Low levels of a three-quarter-power potential for bottomonium, bounded by tangent power laws

In the continuum in three dimensions, H = −0.2∇² + V(r), in GeV and GeV⁻¹, for two quarks of mass 5, with V(r) = −0.6/r^(3/4) + 0.3r^(3/4). A level (n,ℓ) has n radial nodes and angular momentum ℓ. Bound (0,0), (0,1), (1,0), (1,1), (0,3), (2,0), (1,2), (0,4) and (3,0), with errors relative to each level's kinetic energy.

Bounds are rounded outwards (lower ones down, upper ones up). Errors and gaps come from the printed numbers.

Here V′ = 0.225(2 + r^(3/2))/r^(7/4) is positive, and V″ = −0.05625(14 + r^(3/2))/r^(11/4). If V is a convex function of h(r), each tangent c + a h lies below V and bounds every level from below, by min–max. Concavity gives upper bounds. Any contact radius t is valid. The tables round the best t, and give the tangent's a and c, the level in the potential a h, and the bound that results. Errors are measured from the middle of the node count's intervals, in the last table.

For h = −1/r, rV″ + 2V′ = 0.05625(2 + 7r^(3/2))/r^(7/4) is positive, so V is convex in h. Then a = 0.45t^(1/4) + 0.225t^(7/4) and c = 0.525t^(3/4) − 0.15/t^(3/4). The Coulomb levels give E ≥ c − 1.25a²/N², with N = n + ℓ + 1. This is best where t³V′ = 0.225t^(5/4) (2 + t^(3/2)) equals 0.4N².
level | N | t | a | c | level of a h | lower | error
(0,0) | 1 | 0.73 | 0.5457 | 0.2247 | −0.3722 | −0.148 | 26%
(0,1) | 2 | 1.59 | 1.012 | 0.6374 | −0.3200 | 0.317 | 20%
(1,0) | 2 | 1.59 | 1.012 | 0.6374 | −0.3200 | 0.317 | 51%
(1,1) | 3 | 2.3 | 1.5207 | 0.9002 | −0.3212 | 0.579 | 42%
(0,3) | 4 | 3 | 2.1309 | 1.1309 | −0.3547 | 0.776 | 13%
(2,0) | 3 | 2.3 | 1.5207 | 0.9002 | −0.3212 | 0.579 | 63%
(1,2) | 4 | 3 | 2.1309 | 1.1309 | −0.3547 | 0.776 | 35%
(0,4) | 5 | 3.6 | 2.7368 | 1.3147 | −0.3745 | 0.940 | 11%
(3,0) | 4 | 3 | 2.1309 | 1.1309 | −0.3547 | 0.776 | 70%

For h = r², rV″ − V′ = −0.05625(22 + 5r^(3/2))/r^(7/4) is negative, so V is concave in h. Then a = 0.1125(2 + t^(3/2))/t^(11/4) and c = 0.1875t^(3/4) − 0.825/t^(3/4). The oscillator gives E ≤ c + M√(0.2a), with M = 4n + 2ℓ + 3. This is best where t³V′ = 0.225t^(5/4) (2 + t^(3/2)) equals 0.1M².
level | M | t | a | c | level of a h | upper | error
(0,0) | 3 | 1.17 | 0.2386 | −0.5224 | 0.6553 | 0.133 | 47%
(0,1) | 5 | 1.97 | 0.08307 | −0.1844 | 0.6445 | 0.461 | 24%
(1,0) | 7 | 2.7 | 0.04716 | 0.0033 | 0.6798 | 0.684 | 49%
(1,1) | 9 | 3.3 | 0.03373 | 0.1221 | 0.7392 | 0.862 | 34%
(0,3) | 9 | 3.3 | 0.03373 | 0.1221 | 0.7392 | 0.862 | 11%
(2,0) | 11 | 3.9 | 0.025857 | 0.2231 | 0.7910 | 1.015 | 45%
(1,2) | 11 | 3.9 | 0.025857 | 0.2231 | 0.7910 | 1.015 | 26%
(0,4) | 11 | 3.9 | 0.025857 | 0.2231 | 0.7910 | 1.015 | 8.4%
(3,0) | 15 | 5 | 0.017738 | 0.3802 | 0.8934 | 1.274 | 42%

For h = r, V″ = −0.05625(14 + r^(3/2))/r^(11/4) is negative, so V is concave in h. Then a = 0.225(2 + t^(3/2))/t^(7/4) and c = 0.075t^(3/4) − 1.05/t^(3/4). By scaling, E ≤ c + 0.2ε(5a)^(2/3), where ε is a node-count bound for −∇² + r.
level | ε | t | a | c | level of a h | upper | error
(0,0) | 2.3382 | 1.07 | 0.6210 | −0.9191 | 0.9953 | 0.077 | 33%
(0,1) | 3.3613 | 1.87 | 0.3429 | −0.5367 | 0.9630 | 0.427 | 13%
(1,0) | 4.088 | 2.5 | 0.26947 | −0.3790 | 0.9974 | 0.619 | 32%
(1,1) | 4.8845 | 3.1 | 0.23170 | −0.2742 | 1.0776 | 0.804 | 18%
(0,3) | 5.051 | 3.2 | 0.22700 | −0.2594 | 1.0992 | 0.840 | 4.7%
(2,0) | 5.5206 | 3.6 | 0.21117 | −0.2057 | 1.1449 | 0.940 | 27%
(1,2) | 5.6298 | 3.7 | 0.20782 | −0.1935 | 1.1551 | 0.962 | 12%
(0,4) | 5.7945 | 3.8 | 0.20466 | −0.1817 | 1.1768 | 0.996 | 3.5%
(3,0) | 6.7868 | 4.7 | 0.18281 | −0.0895 | 1.2784 | 1.189 | 23%

A validated node count gives the true levels. They are shown with the gap between the best bounds above, the uncertified kinetic energy and mean radius, and the local power 1 + rV″/V′ there:
level | E between | envelope gap | ⟨T⟩ | ⟨r⟩ | power
(0,0) | −0.0492 and −0.0491 | 58% | 0.385 | 1.02 | −0.24
(0,1) | 0.3824 and 0.3825 | 33% | 0.334 | 1.85 | 0.09
(1,0) | 0.5038 and 0.5039 | 83% | 0.365 | 2.34 | 0.21
(1,1) | 0.7362 and 0.7363 | 60% | 0.373 | 3.05 | 0.34
(0,3) | 0.8226 and 0.8227 | 17% | 0.367 | 3.23 | 0.37
(2,0) | 0.8329 and 0.8330 | 90% | 0.402 | 3.50 | 0.40
(1,2) | 0.9145 and 0.9146 | 47% | 0.392 | 3.68 | 0.42
(0,4) | 0.9821 and 0.9822 | 14% | 0.392 | 3.84 | 0.44
(3,0) | 1.0872 and 1.0873 | 93% | 0.443 | 4.54 | 0.49

Of the eight steps between these levels in order of energy, the envelopes prove (0,0) < (0,1). Convexity in −1/r itself (Baumgartner–Grosse–Martin) puts (1,0) above (0,1), (2,0) above (1,1) and (1,2) above (0,3), in fact by 0.12, 0.097 and 0.092. Concavity in r² puts (1,1) below (0,3), (2,0) below (1,2) and (1,2) below (0,4), in fact by 0.086, 0.082 and 0.068.